The lowest σ level of NHe⁸⁺ at R = 0.3, by local energies

In atomic units and in the 3D continuum, one electron has h = −∇²/2 − 7/r₁ − 2/r₂, with the two centres fixed 0.3 apart. Bound its lowest energy E.

Final and intermediate bounds are rounded outwards (lower ones down, upper ones up), with their coefficients and those of P rounded in the safe direction. Gaps come from the printed bounds.

1. The united atom. Giving the centres 7/9 and 2/9 of the kinetic energy makes h an average of two atoms of charge 9: E ≥ −9²/2 = −40.5.

2. Separation. Put ξ = (r₁ + r₂)/0.3, η = (r₂ − r₁)/0.3, x = (1 − η)/2 and ψ = (ξ + c)^σ·e^(βη − pξ)P(x), with σ = 2.7/(2p) − 1. Then hψ/ψ + 2p²/0.3² = (GP/P − f)/(2r₁r₂), where y = 1/(ξ + c),
f = σ[2pc + σ + 1 − 2(p(c² − 1) + cσ)y + (σ − 1)(c² − 1)y²] and GP = x(1 − x)(4(p² − β²)P + 4βP′ − P″) + (1 − 2x)((2β − 1.5)P − P′).
By Barta's inequality, P > 0 and GP ≥ P·max f prove that h is at least −2p²/R², with R the distance between the centres. P comes from the power series, and a polynomial is nonnegative on [0, 1] if its coefficients' running sums are.
At p = 1.199, σ = 2.7/2.398 − 1 ≈ 0.12594, and c = 0.96 gives f ≤ 0.4318 − 0.0067y + 0.0087y² ≤ 0.4318 for 0 < y ≤ 1/1.96.
With β = 0.7, P = 1 − 0.54x + 0.42x² has GP − 0.4318P = 0.0082 + 0.005576x + 0.21542184x² + 1.37078784x³ − 1.59196968x⁴, with running sums 0.0082, 0.013776, 0.22919784, 1.59998568, 0.008016.
So E ≥ −2·1.199²/0.3² ≥ −31.9467.
At p = 1.1854, σ = 2.7/2.3708 − 1 ≈ 0.13886, and c = 0.952 gives f ≤ 0.47154 − 0.00586y + 0.01121y² ≤ 0.47154 for 0 < y ≤ 1/1.952.
With β = 0.6, P = 1 − 0.772x + 0.494x² − 0.118x³ + 0.065x⁴ has GP − 0.47154P = 0.00046 + 0.00352152x − 0.00252811808x² + 0.00339860224x³ + 0.09406600432x⁴ + 0.18006675312x⁵ − 0.2717450216x⁶, with running sums 0.00046, 0.00398152, 0.00145340192, 0.00485200416, 0.09891800848, 0.2789847616, 0.00723974.
So E ≥ −2·1.1854²/0.3² ≥ −31.2261.
At p = 1.1841, σ = 2.7/2.3682 − 1 ≈ 0.14011, and c = 0.951 gives f ≤ 0.47528 − 0.00561y + 0.01152y² ≤ 0.47544 for 0 < y ≤ 1/1.951.
With β = 0.5, P = 1 − 0.9755x + 0.6644x² − 0.2369x³ + 0.0956x⁴ − 0.0154x⁵ + 0.0073x⁶ has GP − 0.47544P = 0.00006 + 0.00031296x − 0.00031972062x² + 0.001349732476x³ − 0.000477062612x⁴ − 0.0006947867x⁵ + 0.01415008036x⁶ + 0.024310027148x⁷ − 0.033641110052x⁸, with running sums 0.00006, 0.00037296, 0.00005323938, 0.001402971856, 0.000925909244, 0.000231122544, 0.014381202904, 0.038691230052, 0.00505012.
So E ≥ −2·1.1841²/0.3² ≥ −31.1577.

3. A trial state. Take e^(−1.13ξ)Y with Y = 1 + 0.9η + 0.5η². The volume element is (ξ² − η²)dξ dη. So for charges Z₁ and Z₂ and a decay rate w in ξ, ⟨h⟩ = 2⟨w²(ξ² − 1) + (1 − η²)Y′²/Y² − R(Z₁ + Z₂)ξ − R(Z₁ − Z₂)η⟩/(R²⟨ξ² − η²⟩), with separate averages over ξ and η. The weight e^(−2.26ξ) on ξ > 1 gives ⟨ξ⟩ = 163/113 and ⟨ξ²⟩ = 29069/12769. Also
Y² = 1 + 1.8η + 1.81η² + 0.9η³ + 0.25η⁴ and (1 − η²)Y′² = 0.81 + 1.8η + 0.19η² − 1.8η³ − η⁴.
The weight Y² has mean 124/75 on |η| < 1, and gives ⟨η⟩ = 117/248, ⟨η²⟩ = 1919/4340 and ⟨(1 − η²)Y′²/Y²⟩ = 101/248. So
⟨h⟩ ≈ 2(1.13²·1.276529 + 0.4072581 − 2.7·1.442478 − 1.5·0.4717742)/(0.3²(2.276529 − 0.4421659)), and ⟨h⟩ ≤ −31.0745.

Result: −31.1577 ≤ E ≤ −31.0745. Relative to the trial state's total binding, 31.0745, the gaps are 30.3% (united atom), 2.8% (P of degree 2), 0.49% (P of degree 4) and 0.27% (P of degree 6). Numerical separation gives −31.1434 (uncertified), 0.0143 above the lower bound and 0.0689 below the upper. At p = 1.1841, the best functions of ξ and η would have max f ≈ 0.475036 and min GP/P ≈ 0.476199 (uncertified), where the proof has 0.47544 for both.
With the centres' own energy 14/0.3, the total lies between 15.5089 and 15.5922, at least 40.0089 above the separated limit −49/2.

Second case. One electron has h = −∇²/2 − 7/r₁ − 2/r₂, with the two centres fixed 0.45 apart.

1. The united atom. As in the last case.

2. Separation. Put ξ = (r₁ + r₂)/0.45, η = (r₂ − r₁)/0.45, x = (1 − η)/2 and ψ = (ξ + c)^σ·e^(βη − pξ)P(x), with σ = 4.05/(2p) − 1. Then hψ/ψ + 2p²/0.45² = (GP/P − f)/(2r₁r₂), where y = 1/(ξ + c),
f = σ[2pc + σ + 1 − 2(p(c² − 1) + cσ)y + (σ − 1)(c² − 1)y²] and GP = x(1 − x)(4(p² − β²)P + 4βP′ − P″) + (1 − 2x)((2β − 2.25)P − P′).
At p = 1.75, σ = 4.05/3.5 − 1 ≈ 0.15714, and c = 0.96 gives f ≤ 0.710 − 0.004y + 0.011y² ≤ 0.711 for 0 < y ≤ 1/1.96.
With β = 1.1, P = 1 − 0.8x + 0.7x² has GP − 0.711P = 0.039 + 0.1988x − 0.0707x² + 5.025x³ − 5.187x⁴, with running sums 0.039, 0.2378, 0.1671, 5.1921, 0.0051.
So E ≥ −2·1.75²/0.45² = −2450/81 ≥ −30.2470.
At p = 1.719, σ = 4.05/3.438 − 1 ≈ 0.17801, and c = 0.95 gives f ≤ 0.7911 − 0.0005y + 0.0143y² ≤ 0.7947 for 0 < y ≤ 1/1.95.
With β = 1.1, P = 1 − 0.845x + 0.596x² − 0.103x³ + 0.147x⁴ has GP − 0.7947P = 0.0003 + 0.0016155x + 0.00004662x² + 0.012159304x³ + 1.873418144x⁴ − 0.827539x⁵ − 1.026037068x⁶, with running sums 0.0003, 0.0019155, 0.00196212, 0.014121424, 1.887539568, 1.060000568, 0.0339635.
So E ≥ −2·1.719²/0.45² = −29.1848.
At p = 1.717, σ = 4.05/3.434 − 1 ≈ 0.17938, and c = 0.95 gives f ≤ 0.7968 − 0.0010y + 0.0144y² ≤ 0.8001 for 0 < y ≤ 1/1.95.
With β = 1.2, P = 1 − 0.651x + 0.432x² − 0.02x³ + 0.108x⁴ + 0.069x⁵ has GP − 0.8001P = 0.0009 + 0.0007711x − 0.000962956x² + 0.013243548x³ + 0.005764288x⁴ + 2.347284668x⁵ − 1.911961884x⁶ − 0.416232564x⁷, with running sums 0.0009, 0.0016711, 0.000708144, 0.013951692, 0.01971598, 2.367000648, 0.455038764, 0.0388062.
So E ≥ −2·1.717²/0.45² ≥ −29.1170.
At p = 1.715, σ = 4.05/3.43 − 1 ≈ 0.18076, and c = 0.954 gives f ≤ 0.80492 − 0.00661y + 0.01332y² ≤ 0.80503 for 0 < y ≤ 1/1.954.
With β = 1.2, P = 1 − 0.6551x + 0.4198x² − 0.036x³ + 0.0857x⁴ + 0.0438x⁵ + 0.0388x⁶ has GP − 0.80503P = 0.00007 + 0.000130153x + 0.000198416x² + 0.00062809x³ + 0.000470509x⁴ − 0.000643984x⁵ + 1.405679526x⁶ − 1.1591045x⁷ − 0.23299012x⁸, with running sums 0.00007, 0.000200153, 0.000398569, 0.001026659, 0.001497168, 0.000853184, 1.40653271, 0.24742821, 0.01443809.
So E ≥ −2·1.715²/0.45² ≥ −29.0492.

3. A trial state. Take e^(−1.64ξ)Y with Y = 1 + 1.4η + 1.3η² + 0.6η³. The weight e^(−3.28ξ) on ξ > 1 gives ⟨ξ⟩ = 107/82 and ⟨ξ²⟩ = 6037/3362. Also
Y² = 1 + 2.8η + 4.56η² + 4.84η³ + 3.37η⁴ + 1.56η⁵ + 0.36η⁶ and (1 − η²)Y′² = 1.96 + 7.28η + 9.84η² + 2.08η³ − 8.56η⁴ − 9.36η⁵ − 3.24η⁶.
The weight Y² has mean 11359/3500 on |η| < 1, and gives ⟨η⟩ = 22304/34077, ⟨η²⟩ = 18551/34077 and ⟨(1 − η²)Y′²/Y²⟩ = 10728/11359. So
⟨h⟩ ≈ 2(1.64²·0.7956573 + 0.94444934 − 4.05·1.3048780 − 2.25·0.65451771)/(0.45²(1.7956573 − 0.54438478)), and ⟨h⟩ ≤ −28.9914.

Result: −29.0492 ≤ E ≤ −28.9914. Relative to the trial state's total binding, 28.9914, the gaps are 39.7% (united atom), 4.3% (P of degree 2), 0.67% (P of degree 4), 0.43% (P of degree 5) and 0.20% (P of degree 6). Numerical separation gives −29.0136 (uncertified). At p = 1.715, the best functions of ξ and η would have max f ≈ 0.804662 and min GP/P ≈ 0.809149 (uncertified), where the proof has 0.80503 for both.
With the centres' own energy 14/0.45, the total lies between 2.0619 and 2.1198, at least 26.5619 above the separated limit −49/2.